³⁴Si in the d5/2–s1/2–d3/2 shell model with a Gaussian force

³⁴Si is modelled as six protons outside an inert ²⁸O core, in the finite basis of the orbits 0d5/2, 1s1/2 and 0d3/2 at ε = 0, 3.5 and 6 MeV. They interact only through the force v exp(−r₁₂²/(0.6 b)²), for oscillator orbitals of length b, with v = −48 MeV in spin singlets and −12 MeV in triplets. Bound the ground-state energy E, the lowest of 142 levels.

Bounds are rounded outwards (lower ones down, upper ones up). Gaps come from the printed numbers.

Diagonal elements of the interaction V, in MeV:
d5/2–d5/2, J = 0, 2, 4: −1.70, −0.51, −0.26
d5/2–s1/2, J = 2, 3: −0.61, −0.09
d5/2–d3/2, J = 1…4: −0.15, −0.31, −0.06, −0.88
s1/2–s1/2, J = 0: −1.35
s1/2–d3/2, J = 1, 2: −0.09, −0.43
d3/2–d3/2, J = 0, 2: −1.19, −0.30
Between J = 0 pairs in d5/2, s1/2, d3/2, V ≈ [−1.70, −0.53, −1.26; −0.53, −1.35, −0.43; −1.26, −0.43, −1.19].

Average over all determinants of (d5/2)⁶. Pair counts times means of the unrounded V are 15·(−0.440) for d5/2–d5/2. With Σε = 0, this centroid gives E ≤ −6.60.

H is the sum over 15 pairs of V + (ε₁ + ε₂)/5, whose lowest eigenvalues are at least −2.350 (J = 0), −0.878 (J = 2), −0.478 (J = 4) and 0.161 (J = 2). So E ≥ 15·(−2.350) ≥ −35.25. By Yang's bound one pair state holds at most 6·8/(2·12) = 2 pairs, so filling the multiplets gives E ≥ 2·(−2.350) + 10·(−0.878) + 3·(−0.478) ≥ −14.92.

Minimizing ⟨H⟩ over two-body density matrices that obey necessary conditions gives a lower bound. Coupled to good angular momentum, the matrix has 30 entries. D, Q and G require ⟨O†O⟩ ≥ 0 for O = aa, a†a† and a†a, and T1 and T2 require ⟨O†O + OO†⟩ ≥ 0 for a†a†a† and a†a†a, in blocks labelled by the rank of O. Where a row's optimum clearly violates a block not yet imposed, one is named.
conditions | blocks, largest size | E ≥ | gap | violated eigenvalue | time
D | 5, 5 | −35.2403 | 939% | G(1): −3.2 | 10 ms
DQ | 10, 5 | −29.7000 | 756% | G(1): −2.0 | 10 ms
DG | 11, 8 | −6.9434 | 2.2% | T2(7/2): −0.0098 | 30 ms
DQG | 16, 8 | −6.9424 | 2.2% | T2(7/2): −0.0094 | 30 ms
+T1 | 22, 10 | −6.8879 | 0.40% | – | 40 ms
+T2 | 29, 32 | −6.8769 | 0.040% | – | 0.1 s
From above, Hartree–Fock (30 ms) gives −6.6055, seniority 0 (6 states, 2 ms) gives −6.8208 and diagonalization (142 states, 10 ms) gives −6.8757. So −6.8769 ≤ E ≤ −6.8757 MeV, with the lower bound from the +T2 row, whose own certificate isn't printed. Gaps to that upper bound are shares of 3.02 MeV, the depth of V's lowest eigenvalue.

In the trial state, the DQG certificate's squares make up its gap of 0.0667 MeV (G 56%, D 35%, Q 9%). Of its 6 G blocks, these matter most. Listed, from unrounded values, are the lowest eigenvalue at the DQ optimum, the MeV lost if the block is dropped, its squares' value in the trial state, and the main transitions in its leading square.
block | eigenvalue | loss | value | transitions
(1) | −2.00 | 0.37 | 0.01 | 40% d5/2→d5/2, 26% d3/2→d3/2, 26% d3/2→d5/2
(2) | −2.00 | 0.033 | 0.01 | 87% d3/2→d5/2, 11% s1/2→d5/2

The orbits' occupations (uncertified), and the number of pairs in the fullest J = 0 state, with I the total spin:
optimum | d5/2 | s1/2 | d3/2 | pairs | ⟨I²⟩
DQ | 3.00 | 1.00 | 2.00 | 15.00 | −138.0
DQG | 5.93 | 0.02 | 0.05 | 1.03 | 0.0
+T1 | 5.94 | 0.02 | 0.04 | 1.03 | 0.01
+T2 | 5.94 | 0.02 | 0.04 | 1.03 | 0.0
Hartree–Fock | 6.00 | 0 | 0 | 1.00 | 0
seniority 0 | 5.95 | 0.02 | 0.03 | 1.03 | 0
diagonalization | 5.94 | 0.02 | 0.04 | 1.03 | 0

Neighbouring nuclei, with the same H, have these two lower bounds and upper bound:
nucleus | DQG | +T2 | E ≤
³²Mg | −4.20 | −4.19 | −4.17
³³Al | −5.20 | −4.80 | −4.63
³⁴Si | −6.95 | −6.88 | −6.87
³⁵P | −5.31 | −5.22 | −5.19
³⁶S | −4.87 | −4.86 | −4.85
Removing a proton from ³⁴Si changes E by 2.07 to 2.25 MeV. E(³³Al) + E(³⁵P) − 2E(³⁴Si) is between 3.72 and 3.94, so ³⁴Si lies below its neighbours' mean.